A Delsarte–Yudin test of the harmonic frame {0, 1, 2, 4, 12, 17} modulo 21 as a ground state of 1/r⁶ on ℂP⁵

N = 21 pure states of a system with 6 levels act as classical particles. Unit vectors x and y have the distance r = √(1 − |⟨x,y⟩|²). The energy E sums 1/r⁶ over all 210 pairs, and E₀ is its minimum. The candidate is the states with amplitudes ω^(ja)/√6, where ω = exp(2πi/21), a runs over 0, 1, 2, 4, 12, 17, and j = 0, …, 20.

Bounds are rounded outwards (lower ones down, upper ones up). Unlike other decimals, differences from a bound (also as percentages) use its printed value, and shares of the slack are rounded so that they add up.

Among the a, the differences 1, 2, …, 10 modulo 21 occur 2, 2, 1, 2, 2, 1, 0, 2, 1, 2 times. So |Σ ω^(ja)|² = 7, 7, 1, 7, 7, 1, 0, 7, 1, 7 for j = 1, …, 10, and dividing by 36 gives the squared overlaps.

With t = |⟨x,y⟩|², a pair has f(t) = 1/(1 − t)³. The zonal polynomials of ℂP⁵ are P₁ = (6t − 1)/5, P₂ = (28t² − 14t + 1)/15, P₃ = (120t³ − 108t² + 24t − 1)/35, P₄ = (495t⁴ − 660t³ + 270t² − 36t + 1)/70, … Decimals are calculated from unrounded values, and then rounded.
t | partners n | f | P₁ | P₂ | P₃ | P₄
0 | 2 | 1 | −1/5 | 1/15 | −1/35 | 1/70
1/36 | 6 | 46656/42875 | −1/6 | 41/972 | −23/1944 | 1037/373248
7/36 | 12 | 46656/24389 | 1/30 | −43/972 | 181/13608 | 0.00091176
So E/N = ½ Σ n f = 15.7425. The candidate's structure factors S_k = 1 + Σ n P_k are S₁ = 0, S₂ = 77/90, S₃ = 557/540, S₄ = 21901/20736, so it's a 1-design. Any configuration's S_k are sums of squares, and for h = Σ c_k P_k,
2E/N = 21c₀ − h(1) + Σ n (f − h) + Σ_(k≥1) c_k S_k.
A bound needs h ≤ f and c₁, c₂, … ≥ 0.

Interpolating f at its own 0, 1/36, 1/36, 7/36, 7/36 gives Newton coefficients 1, 136116/42875, 6.59217, 15.1914, 30.0704, and h = 2.16579 + 9.97897 P₁ + 17.5099 P₂ + 13.9322 P₃ + 4.25237 P₄. It proves E₀/N ≥ −1.18, and misses the candidate by (c₂S₂ + c₃S₃ + c₄S₄)/2 ≈ 16.9.

With S₁ = 0 the 20 partners have the mean t = 1/8, so Jensen's inequality suggests a tangent there. At t = 1/8, f = 512/343 and f′ = 12288/2401, so the tangent is h = 4096/2401 + (10240/2401) P₁. The slack f − h = (64/2401)(t − 1/8)²(353 − 496t + 192t²)/(1 − t)³ is nonnegative on [0, 1). Hence E₀/N ≥ (21c₀ − h(1))/2 = (21 × 4096/2401 − 2048/343)/2, and
14.927 ≤ E₀/N ≤ 15.743.

These bounds differ by 0.816, which is 8.8% of the 9.26 saved over random positions. Of the slack, 18.0% comes from t = 0, 34.2% from t = 1/36 and 47.8% from t = 7/36. The candidate is not a ground state: numerical descent reaches a verified E/N ≤ 14.931, which is below the candidate's E/N by 0.812, or over 99% of the gap. So 14.927 ≤ E₀/N ≤ 14.931.